Ising chain, with J₁, J₂, J₃, J₄, K, L and h

An infinite chain has spins σ = ±1. The energy is the sum over i of w = J₁σᵢ₋₁σᵢ + J₂σᵢ₋₂σᵢ + J₃σᵢ₋₃σᵢ + J₄σᵢ₋₄σᵢ + Kσᵢ₋₃σᵢ₋₂σᵢ₋₁σᵢ + Lσᵢ₋₄σᵢ₋₂σᵢ − hσᵢ. Bound the least energy per site, E₀, over all sequences, for (J₁, J₂, J₃, J₄, K, L, h) = (5, 9, −6, 7, −3, −3, 9) and (−4, 2, 1, 1, 2, 1, 10).

A sequence is a walk v → v′ on 16 states, the last four symbols, and w(x) is the cost of appending x. For any function u, u(v′) − u(v) telescopes, so E₀ ≥ min [w + u(v′) − u(v)] over all steps. Any cycle's mean cost is an upper bound, and the best u reaches the minimum mean cycle.

For (5, 9, −6, 7, −3, −3, 9), no step is cheaper than appending + to −+−−, so E₀ ≥ −5 − 9 − 6 − 7 − 3 − 3 − 9 = −42. Let fₖ(v) = min [w + fₖ₋₁(v′)], with f₀ = 0, be the least cost of k steps from v.

v | w(+) | w(−) | f₁ | f₂ | f₃ | f₄
++++ | 0 | 0 | 0 | −4 | −18 | −28
+++− | −4 | 4 | −4 | −18 | −28 | −42
++−+ | −6 | 6 | −6 | −24 | −38 | −42
++−− | −22 | 22 | −22 | −22 | −32 | −58
+−++ | 18 | −18 | −18 | −30 | −36 | −54
+−+− | 2 | −2 | −2 | −44 | −44 | −54
+−−+ | 0 | 0 | 0 | −10 | −36 | −50
+−−− | −4 | 4 | −4 | −24 | −40 | −50
−+++ | −8 | 8 | −8 | −8 | −12 | −26
−++− | −12 | 12 | −12 | −18 | −36 | −50
−+−+ | −26 | 26 | −26 | −44 | −56 | −62
−+−− | −42 | 42 | −42 | −42 | −52 | −78
−−++ | 10 | −10 | −10 | −22 | −28 | −46
−−+− | −6 | 6 | −6 | −36 | −50 | −62
−−−+ | −20 | 20 | −20 | −30 | −42 | −48
−−−− | −24 | 24 | −24 | −44 | −54 | −66

Cutting the walk into free pieces of k steps gives E₀ ≥ min fₖ/k = −42, −22, −56/3, −39/2. Karp's algorithm finds the cycle (++−+−−+−), which gives E₀ ≤ −25/2, leaving gaps of 81%, 26%, 17%, 19%. Gaps are relative to the full range of the energy per site, from the minimum to the maximum mean cycle, 73/2. Take u = min [fₖ + (25/2)k] over k = 0 to 4. Then no excess Δ = w + u(v′) − u(v) + 25/2 is negative:

v | u | Δ(+) | Δ(−)
++++ | 0 | 25/2 | 25/2
+++− | 0 | 8 | 7
++−+ | −1/2 | 3/2 | 0
++−− | −19/2 | 0 | 83/2
+−++ | −11/2 | 36 | 0
+−+− | −19 | 29/2 | 0
+−−+ | 0 | 25/2 | 0
+−−− | −5/2 | 7/2 | 0
−+++ | 0 | 9/2 | 41/2
−++− | 0 | 0 | 15
−+−+ | −19 | 0 | 77/2
−+−− | −59/2 | 0 | 163/2
−−++ | 0 | 45/2 | 5/2
−−+− | −25/2 | 0 | 3/2
−−−+ | −15/2 | 0 | 55/2
−−−− | −19 | 0 | 73/2

Δ vanishes along −−+− → −+−+ → +−++ → −++− → ++−+ → +−+− → −+−− → +−−+ → −−+−, which repeats (++−+−−+−), so E₀ = (J₃ − J₁ − 2J₄)/2 = −25/2. No other cycle ties. A cheapest fault, …(++−+−−+−) −+− (++−+−−+−)…, pays 3/2 on −−+− → −+−−. Now vary h ≥ 0 alone. As E₀ is concave, certificates at the crossings and limits (not shown) prove the whole table.

a ground state | E₀ | range
(+−−) | (h − 45)/3 | 0 ≤ h ≤ 15/2
(++−+−−+−) | −25/2 | 15/2 ≤ h ≤ 21/2
(++−) | (−27 − h)/3 | 21/2 ≤ h ≤ 27
(+) | 9 − h | h ≥ 27

For (−4, 2, 1, 1, 2, 1, 10), no step is cheaper than appending + to ++−+, so E₀ ≥ −4 − 2 + 1 + 1 − 2 − 1 − 10 = −17.

v | w(+) | w(−) | f₁ | f₂ | f₃ | f₄
++++ | −7 | 7 | −7 | −14 | −21 | −28
+++− | −3 | 3 | −3 | −20 | −33 | −44
++−+ | −17 | 17 | −17 | −30 | −41 | −48
++−− | −5 | 5 | −5 | −20 | −37 | −48
+−++ | −13 | 13 | −13 | −24 | −31 | −38
+−+− | −1 | 1 | −1 | −18 | −31 | −42
+−−+ | −15 | 15 | −15 | −32 | −43 | −50
+−−− | −11 | 11 | −11 | −26 | −43 | −54
−+++ | −11 | 11 | −11 | −18 | −25 | −32
−++− | −7 | 7 | −7 | −24 | −37 | −48
−+−+ | −17 | 17 | −17 | −30 | −41 | −48
−+−− | −5 | 5 | −5 | −20 | −37 | −48
−−++ | −17 | 17 | −17 | −28 | −35 | −42
−−+− | −5 | 5 | −5 | −22 | −35 | −46
−−−+ | −15 | 15 | −15 | −32 | −43 | −50
−−−− | −11 | 11 | −11 | −26 | −43 | −54

So E₀ ≥ min fₖ/k = −17, −16, −43/3, −27/2. Karp's algorithm finds the cycle (++++−), which gives E₀ ≤ −37/5, leaving gaps of 52%, 47%, 38%, 33%. Gaps are relative to the full range, 92/5. Take u = min [fₖ + (37/5)k] over k = 0 to 4. Then no excess Δ = w + u(v′) − u(v) + 37/5 is negative:

v | u | Δ(+) | Δ(−)
++++ | 0 | 2/5 | 0
+++− | −72/5 | 0 | 32/5
++−+ | −94/5 | 0 | 154/5
++−− | −92/5 | 0 | 32/5
+−++ | −46/5 | 0 | 56/5
+−+− | −62/5 | 0 | 12/5
+−−+ | −104/5 | 0 | 134/5
+−−− | −122/5 | 0 | 92/5
−+++ | −18/5 | 0 | 38/5
−++− | −92/5 | 0 | 72/5
−+−+ | −94/5 | 0 | 154/5
−+−− | −92/5 | 0 | 32/5
−−++ | −66/5 | 0 | 96/5
−−+− | −82/5 | 0 | 52/5
−−−+ | −104/5 | 0 | 134/5
−−−− | −122/5 | 0 | 92/5

Δ vanishes along +++− → ++−+ → +−++ → −+++ → ++++ → +++−, which repeats (++++−), so E₀ = (J₁ + J₂ + J₃ + J₄ − 3K − L − 3h)/5 = −37/5. No other cycle ties. A cheapest fault, …(++++−) +++++− (++++−)…, pays 2/5 on ++++ → ++++. Now vary J₂ alone.

a ground state | E₀ | range
(+) | J₂ − 9 | J₂ ≤ 3/2
(++++−) | (J₂ − 39)/5 | 3/2 ≤ J₂ ≤ 4
(++++−−) | (−17 − J₂)/3 | 4 ≤ J₂ ≤ 17/2
(+++−−) | (−17 − 3J₂)/5 | 17/2 ≤ J₂ ≤ 16
(++−−) | 3 − J₂ | J₂ ≥ 16